A moment hierarchy for spins 3/2 on a 14-site fragment of the body-centred cubic lattice

All 14 sites have spin s = 3/2. H = Σ J Sᵢ·Sⱼ over 22 bonds:
J = 1 on 1–2, 1–3, 1–4, 2–5, 2–7, 3–6, 3–7, 4–7, 4–8, 5–9, 5–10, 6–9, 6–11, 7–9, 7–10, 7–11, 7–12, 8–12, 10–13, 11–14, 12–13, 12–14
It has 2.7×10⁸ states and 6 site symmetries. Enclose its ground-state energy E₀.

Bounds, including those in the coupled state's steps, are rounded outwards (lower ones down, upper ones up). Gaps and percentages come from the printed bounds.

Luttinger–Tisza. As a matrix, J + diag(μ) ⪰ 0 for μ = 3 on {1…6,9,10,11}, 7 on {7}, 2 on {8,13,14} and 4 on {12}. Then H + ½Σ μSᵢ² is a sum of squares, and E₀ ≥ −½Σ μ s(s+1) = −½(9×3×3.75 + 7×3.75 + 3×2×3.75 + 4×3.75) ≥ −82.500. With s² instead, unentangled states have ⟨H⟩ ≥ −49.500.

Or split H into solvable pieces and their symmetry images, and add up the minima. S(A) sums the spins on the sites A:
  S₁₂·S(7,8,13,14) ≥ −(3/2)×(6 + 1) = −10.5
  S₂·S(1,5,7) ≥ −(3/2)×(9/2 + 1) = −8.25; likewise S₃·S(1,6,7) and S₉·S(5,6,7)
  S₄·S(1,7,8) ≥ −(3/2)×(9/2 + 1) = −8.25; likewise S₁₀·S(5,7,13) and S₁₁·S(6,7,14)
So E₀ ≥ −10.5 − 3×8.25 − 3×8.25 = −60. Luttinger–Tisza's optimum would make S₁₂·S(7,8,13,14) ≈ −15.0, below its minimum.

From above, couple spins of sizes a and b to c (a ⊗ b → c), step by step. In a coupled state Sᵢ acts as gᵢS(A) (projection theorem), with g = 1 at first. Joining A to B adds the energy K times the product S(A)·S(B), where K = Σ J gᵢgⱼ over the bonds between them:
  Align S(2,3,4) to 9/2: g = 1/3.
  Align S(7,8,13,14) to 6: g = 1/4.
  Align S(9,11) to 3: g = 1/2.
  S₁ with S(2,3,4), 3/2 ⊗ 9/2 → 3: product (12 − 3.75 − 24.75)/2 = −8.25, K = 3×1×(1/3) = 1, energy −8.25; g scales by (3.75 − 8.25)/12 = −3/8 and 11/8.
  S(1,2,3,4) with S(9,11), 3 ⊗ 3 → 6: product (42 − 12 − 12)/2 = 9, K = 0, energy 0; g scales by 1/2 and 1/2.
  S(1,2,3,4,9,11) with S₆, 6 ⊗ 3/2 → 9/2: product (24.75 − 42 − 3.75)/2 = −10.5, K = 1×(11/48) + 2×1×(1/4) = 35/48, energy −245/32; g scales by (42 − 10.5)/24.75 = 14/11 and −3/11.
  S(1,2,3,4,6,9,11) with S₁₀, 9/2 ⊗ 3/2 → 6: product (42 − 24.75 − 3.75)/2 = 6.75, K = 0, energy 0; g scales by (24.75 + 6.75)/42 = 3/4 and 1/4.
  S(1,2,3,4,6,9,10,11) with S₅, 6 ⊗ 3/2 → 9/2: product (24.75 − 42 − 3.75)/2 = −10.5, K = 1×(7/32) + 1×(21/88) + 1×(1/4) = 249/352, energy −5229/704; g scales by (42 − 10.5)/24.75 = 14/11 and −3/11.
  S(1…6,9,10,11) with S(7,8,13,14), 9/2 ⊗ 6 → 3/2: product (3.75 − 24.75 − 42)/2 = −31.5, K = 4×1×(1/4)×(49/176) + 3×1×(1/4)×(147/484) + 2×1×(1/4)×(7/22) = 161/242, energy < −20.9566; g scales by (24.75 − 31.5)/3.75 = −9/5 and 14/5.
  S(1…11,13,14) with S₁₂, 3/2 ⊗ 3/2 → 0: product (0 − 3.75 − 3.75)/2 = −3.75, K = 4×1×(7/10) = 2.8, energy −10.5.
So E₀ ≤ −8.25 − 245/32 − 5229/704 − 20.9566 − 10.5 < −54.790, with S = 0.

Matrix-product states of spin 0 keeping 10, 30, 100 and 300 multiplets (8 s) certify E₀ ≤ −56.675, −57.067, −57.0873 and −57.0874. From below, minimize ⟨H⟩ over moments that obey ⟨O†O⟩ ≥ 0 for O in a growing span of operators, and two commutator conditions that any ground state meets. Quadratics are Sᵢ·Sⱼ, Sᵢ×Sⱼ and the symmetric traceless tensors SᵢᵃSⱼᵇ (also with i = j). Gaps are relative to the best trial energy, −57.0874:
  the identity and the 14 spins, which is Luttinger–Tisza with the best μ (25 moments, <0.1 s): E₀ ≥ −82.500, gap 45%
  + quadratics on the 22 bonds (217 moments, 0.1 s): E₀ ≥ −57.955, gap 1.5%
  + quadratics on 58 pairs within distance 2 (687 moments, 0.5 s): E₀ ≥ −57.271, gap 0.32%
  + quadratics on all 91 pairs (836 moments, 1 s): E₀ ≥ −57.253, gap 0.29%
  + ⟨[H, Sᵢ·Sⱼ×Sₖ]⟩ = 0 (836 moments, 1 s): E₀ ≥ −57.239, gap 0.27%
  + ⟨[O†, [H, O]]⟩ ≥ 0 (836 moments, 4 s): E₀ ≥ −57.202, gap 0.20%
  + Sᵢ(Sⱼ·Sₖ) and Sᵢ·Sⱼ×Sₖ on connected sites (3789 moments, 25 s): E₀ ≥ −57.0970, gap 0.017%
So −4.07836 ≤ E₀/14 ≤ −4.07767. Entanglement gains at least −49.5 + 57.0874 = 7.5874, and the enclosure's width, 0.0096, is 0.13% of that.

The quadratics gain 25.247 in reaching −57.253. That bound falls to −59.086 (7% of the gain lost) without Sᵢ·Sⱼ, falls to −69.837 (50% of the gain lost) without Sᵢ×Sⱼ and barely changes without the tensors.

Uncertified mean ⟨Sᵢ·Sⱼ⟩ in the last relaxation (trial state in brackets), for 34 of the 91 pairs:
  distance 1: −2.68 (−2.68) on 6 pairs like 1–2, −2.62 (−2.62) on 3 pairs like 1–4, −2.43 (−2.43) on 3 pairs like 2–7, −2.36 (−2.36) on 3 pairs like 4–7, −2.88 (−2.88) on 3 pairs like 4–8, −2.30 (−2.30) on 7–12, −2.63 (−2.62) on 3 pairs like 8–12
  distance 2: 2.04 (2.04) on 3 pairs like 1–5
  distance 3: −2.08 (−2.09) on 3 pairs like 1–9
  distance 4: 1.95 (1.95) on 6 pairs like 1–13
The pieces' gap of 5.1% arises as the trial state's unrounded correlations give S₁₂·S(7,8,13,14) ≈ −10.18 against −10.5, S₂·S(1,5,7) ≈ −7.78 against −8.25 and S₄·S(1,7,8) ≈ −7.86 against −8.25.

With ⟨H⟩ at most the trial energy, quadratics and commutators certify that in any ground state ⟨Sᵢ·Sⱼ⟩ on 7–12 is in [−2.38, −2.17], out of [−3.75, 2.25]. Likewise S(S+1) ≤ 0.8, so the total spin is 0. As no loop is frustrated, Lieb–Mattis agrees.